A spin glass with unequal bonds on the square lattice, repeating every 30 sites

The infinite square lattice consists of the integer points (x, y), with metric R² = x² + y². Spins σ = ±1 have H = −Σ J σσ′, with bonds on the pairs at R² = 1. The couplings have periods (6,0) and (0,5). Counting x from 0 along each row, the rows y = 0 to 4 of a cell are abcdef, ghijkl, mnopqr, stuvwx, yzABCD. Two letters name a bond, which may cross into the next cell. Unless listed, J = 1.

Sample 1: J = −1 on ay, de, kl, mn, qr, qw, rx; J = −2 on bc, gl, ms; J = 2 on ab, af, dj, gh, io, jk, mr, sx, tu, vw; J = −3 on fl, st, uv; J = 3 on cd, dB, ek, fD, jp, kq, lr, ou, pv, tz.
Sample 2: J = −1 on dj, fD, mr, nt, qr, sx, sy, yD; J = −2 on xD, AB; J = 2 on ay, ci, jk, jp, mn, ou, yz; J = −3 on ms; J = 3 on bz, ef, kq, lr, no, pq, qw, st, tu, vw, wC, zA.
Sample 3: J = −1 on cd, ci, eC, hn, mn, mr, qr, rx, zA, AB, CD; J = −2 on jk, st, wx; J = 2 on ag, bc, bh, cA, ij, ou, pv, qw, sy, uA; J = −3 on BC; J = 3 on ab, ay, de, ef, ek, io, ms.
Sample 4: J = −1 on af, ci, de, jp, mr, pv, st, wx, wC; J = −2 on eC, gm; J = 2 on ek, gl, kq, no, rx, tu, tz, uv, BC, CD; J = −3 on hi, qr; J = 3 on bh, gh, io, op, xD, yz.

Bound each sample's ground-state energy per cell, E₀, over all configurations of the infinite lattice.

Per cell, E = −S + 2W, where S is the sum of the strengths |J|, and W is that sum over the broken (positive) terms. A loop with a negative product of J is frustrated: it must break a bond. If such loops are weighted so that those through each term add to at most its strength, their total weight is at most W. Those tried here repeat no letter, and loops must close in the infinite lattice.

Sample 1 has S = 99. Its shortest candidates have 4 terms (abzy, afDy, bcAz, bcih, deCB, dekj, ghnm, glrm, mnts, opvu, pqwv, qrxw, stzy, uvBA), and the best weights give W ≥ 10. Breaking ay, bh, cA, de, gm, nt, op, qw, sy, uA in every cell would pay for these, but gives abcihg no break. Allowing up to 6, 8 terms (48, 154 candidates) gives 11, 12.
The certificate puts weight 1 on afDy, bcih, bcAz, deCB, glrm, opvu, pqwv, stzy, uvBA, ijpvuo, mnouts, ghntsmrl. So E₀ ≥ −99 + 2·12 = −75.
Setting σ = −1 only on l, m, r breaks ay, bc, de, gm, qw, st, uv, so W = 12 and E₀ = −75. The shortest loops proved 83% of W.

Sample 2 has S = 95. Its shortest candidates have 4 terms (cdBA, cdji, dekj, efDC, glrm, klrq, mrxs, nout, qrxw, stzy, uvBA, wxDC), and the best weights give W ≥ 8. Breaking cd, dj, mr, nt, qr, sy, uv, CD in every cell would pay for these, but gives mnouts no break. Allowing up to 6, 8 terms (42, 142 candidates) gives 19/2, 10.
The certificate puts weight 1 on glrm, nout, stzy, mnouts; 1/2 on cdBA, dekj, efDC, klrq, qrxw, uvBA, wxDC, bcdBAz, deflkj, cijkeCBA, mnopvuts, stuAzyDx. So E₀ ≥ −95 + 2·10 = −75.
Setting σ = +1 only on s, t, D breaks dj, mr, qr, tu, tz, AB, CD, so W = 10 and E₀ = −75. The shortest loops proved 80% of W.

Sample 3 has S = 89. Its shortest candidates have 4 terms (bcAz, bcih, dekj, glrm, hion, jkqp, klrq, qrxw, stzy, tuAz, uvBA, vwCB), and the best weights give W ≥ 8. Breaking bz, dj, gl, hi, kq, rx, tz, vB in every cell would pay for these, but gives abcAzy no break. Allowing up to 6, 8 terms (40, 146 candidates) gives 8, 9.
The certificate puts weight 1 on bcAz, dekj, glrm, hion, jkqp, qrxw, stzy, vwCB, abcAutsy. So E₀ ≥ −89 + 2·9 = −71.
Setting σ = +1 only on c, m, s, x, y, z, B, D, and reversing all spins with each step of (0,5), breaks bc, gm, hn, jk, qr, tz, vB, so W = 9 and E₀ = −71. The shortest loops proved 89% of W.

Sample 4 has S = 88. Its shortest candidates have 4 terms (afDy, aflg, cdji, dekj, efDC, ghnm, hion, ijpo, jkqp, klrq, mnts, mrxs, opvu, pqwv, stzy, vwCB), and the best weights give W ≥ 10. Breaking af, dj, ef, hn, jp, kl, ms, ou, st, vw in every cell would pay for these, but gives nopvut no break. Allowing up to 6, 8 terms (48, 148 candidates) gives 10, 11.
The certificate puts weight 1 on aflg, dekj, efDC, hion, ijpo, klrq, mrxs, stzy, nopvut, vwxDCB, opqwCBAu. So E₀ ≥ −88 + 2·11 = −66.
Setting σ = −1 only on e, f, i, k, m, n, o, p, q, w breaks fl, fD, hn, ij, jk, kl, ms, nt, ou, st, vw, so W = 11 and E₀ = −66. The shortest loops proved 91% of W.

All this took 0.4 s, with the cell's loops already listed.